An off-centre donor in a flat parabolic dot

The confinement has ω_x = 0.5 and ω_y = 0.5. In effective atomic units and without spin, H = ½p² + 0.125(x − 3)² + 0.125y² − 1/r. Enclose E, the lowest level with odd parity under y → −y, in the 2D continuum.

Bounds, including intermediate ones, are rounded outwards (lower ones down, upper ones up), and each ε up to which W ≥ 0 is proved is rounded down. Gaps and percentages come from the printed numbers.

Expanded, H = H₀ − 1/r with H₀ = ½p² + 0.125r² − 0.75x + 1.125. Its normal modes have Ω = 0.5 along x; Ω = 0.5 along y, with one quantum of 0.5 for the odd parity. So its spectrum in the sector starts at E₀ = 1.

Dropping the harmonic terms leaves the Coulomb level n = 3/2, so E ≥ −2/9. Giving 0.27p² to the attraction puts its level n = 3/2 at −(2/9)/0.54. Then H₀ − 0.27p² starts at 1·√0.46 ≥ 0.6782. Together, E ≥ 0.2666. From above, the trial function r e^(−λr) with n, abs(m) = 3/2, 1 has ⟨H⟩ = 0.5λ² − (2/3)λ + 1.125 + 0.625/λ², and λ = 1.3 gives E ≤ 1.4732.

To prove E ≥ ε, show that H − ε has no negative eigenvalue. For a share t of the kinetic energy, write H − ε = [t(p² + λ²)/2 − 1/r] + W. The bracket is diagonal in the Sturmians, which are Coulomb functions with the common exponent λ and ⟨1/r⟩ = 1. Its entries are tλn − 1, with n = radial nodes + |m| + ½, so only the first few are negative. If W ≥ 0, then W ≥ WP(PWP)⁻¹PW for any projector P (Aronszajn), and with P on a few Sturmians that leaves a finite matrix. For one function φ, with w = ⟨s, Wφ⟩ on each Sturmian s, the determinant changes sign, so that one negative eigenvalue is lifted, if ⟨φ, Wφ⟩ + Σw²/(tλn − 1) < 0. Sturmians left out of a table have w = 0.

Take t = 0.31, λ = 1.5 and ε = 0.48. Then H₀ − 0.155p² starts at 1·√0.69 ≥ 0.83066. That is at least ε + tλ²/2 = 0.82875, so W ≥ 0. For the single Sturmian φ with n, abs(m) = 3/2, 1,
  Wφ = [1.5525/r − 0.48 + 0.125r² − 0.75x]φ.
The table has each operator's element between s and φ at λ = 1. By scaling, w is their sum with the weights −0.48/1.5 = −0.32, 0.125/1.5³ ≈ 0.037037 and −0.75/1.5² ≈ −0.33333, plus 1.5525 for s = φ.
s (n, abs(m)) | overlap | r² | x | w | tλn − 1 | w²/(tλn − 1)
3/2, 1 | 3/2 | 15/2 | 0 | 1.350 | −0.3025 | −6.025
5/2, 1 | −√3/2 | −15√3/2 | 0 | −0.2040 | 0.1625 | 0.2561
5/2, 2 | 0 | 0 | 5√3/4 | −0.7217 | 0.1625 | 3.205
7/2, 1 | 0 | 15√6/4 | 0 | 0.3402 | 0.6275 | 0.1844
7/2, 2 | 0 | 0 | −√15/4 | 0.3227 | 0.6275 | 0.1660
9/2, 1 | 0 | −3√10/4 | 0 | −0.08784 | 1.0925 | 0.0071
The last column and ⟨φ, Wφ⟩ = 1.350 add up to −0.86 < 0. That lifts the bracket's only negative entry, so E ≥ 0.48.

Now P takes all Sturmians with n ≤ N. The upper bound is Rayleigh–Ritz's in the same shells, with its own λ, and both are checked in interval arithmetic.
N | functions | λ | t | lower | upper | gap/binding | seconds, given λ
3/2 | 1 | 1.6 | 0.28 | 0.49 | 1.48 | 2.9 | 0.01
5/2 | 3 | 1.5 | 0.24 | 0.600 | 1.03 | 1.3 | 0.01
7/2 | 6 | 1.7 | 0.183 | 0.635 | 0.83 | 0.58 | 0.02
11/2 | 15 | 1.7 | 0.1734 | 0.6585 | 0.690 | 0.093 | 0.02
15/2 | 28 | 1.7 | 0.172 | 0.66139 | 0.6651 | 0.011 | 0.02
21/2 | 55 | 2 | 0.1343 | 0.661829 | 0.661955 | 3.7e-4 | 0.05
29/2 | 105 | 3 | 0.06751 | 0.6618531 | 0.66185553 | 7.2e-6 | 0.1
41/2 | 210 | 3 | 0.067 | 0.6618549380 | 0.6618549421 | 1.2e-8 | 0.09
The binding energy obeys 0.3381450579 ≤ E₀ − E ≤ 0.3381450620, and relative gaps use its lower end. The earlier lower bounds fall short of the best upper one by 261% (free atom), 117% (shared kinetic energy) and 54% (one-function projection). For a host like GaAs (mass 0.067, permittivity 12.5) the energy unit is 11.7 meV, so this level lies about 3.96 meV below E₀.

Keeping only the lowest angular momenta, at N = 21/2 and the same λ, with t searched afresh:
max abs(m) | its weight in ψ at N = 41/2 (uncertified) | lower | upper
1 | 0.2679 | 0.46 | 1.43
2 | 0.3779 | 0.596 | 0.99
3 | 0.2310 | 0.644 | 0.80
4 | 0.0901 | 0.6582 | 0.707
5 | 0.0259 | 0.6612 | 0.675

At N = 21/2 and λ = 2, a small t leaves more Sturmians with tλn < 1, and a large t makes W ≥ 0 fail sooner:
t | 1/(tλ) | W ≥ 0 is proved up to ε = | lower
0.01 | 50.0 | 0.9749 | none found
0.03 | 16.7 | 0.9248 | none found
0.07 | 7.14 | 0.8243 | 0.6578
0.1343 | 3.72 | 0.66183 | 0.661829
0.26 | 1.92 | 0.3402 | 0.340

The best Ritz function's moments (uncertified), with the first trial's in brackets, are ⟨1/r⟩ ≈ 0.375 (0.867), ⟨x²⟩ ≈ 7.52 (0.740), ⟨y²⟩ ≈ 2.75 (2.22) and ⟨x⟩ ≈ 2.53 (0).

Other levels, bounded the same way:
sector | level | lower | upper | level − E ≥ | ≤
even in y | 1 | −0.87156 | −0.87155 | −1.53342 | −1.53340

The sector's lowest level of H + gx is concave in g, and its slope is the mean ⟨x⟩. So the chords between lower bounds at ±g and E ≤ 0.6618549421 enclose that mean.
g | lower at g | lower at −g | mean ≥ | ≤
0.2 | 1.0652743255 | 0.0564287190 | 2.0 | 3.1
0.02 | 0.7113529432 | 0.6102974909 | 2.47 | 2.58
0.002 | 0.6668975757 | 0.6567917019 | 2.521 | 2.532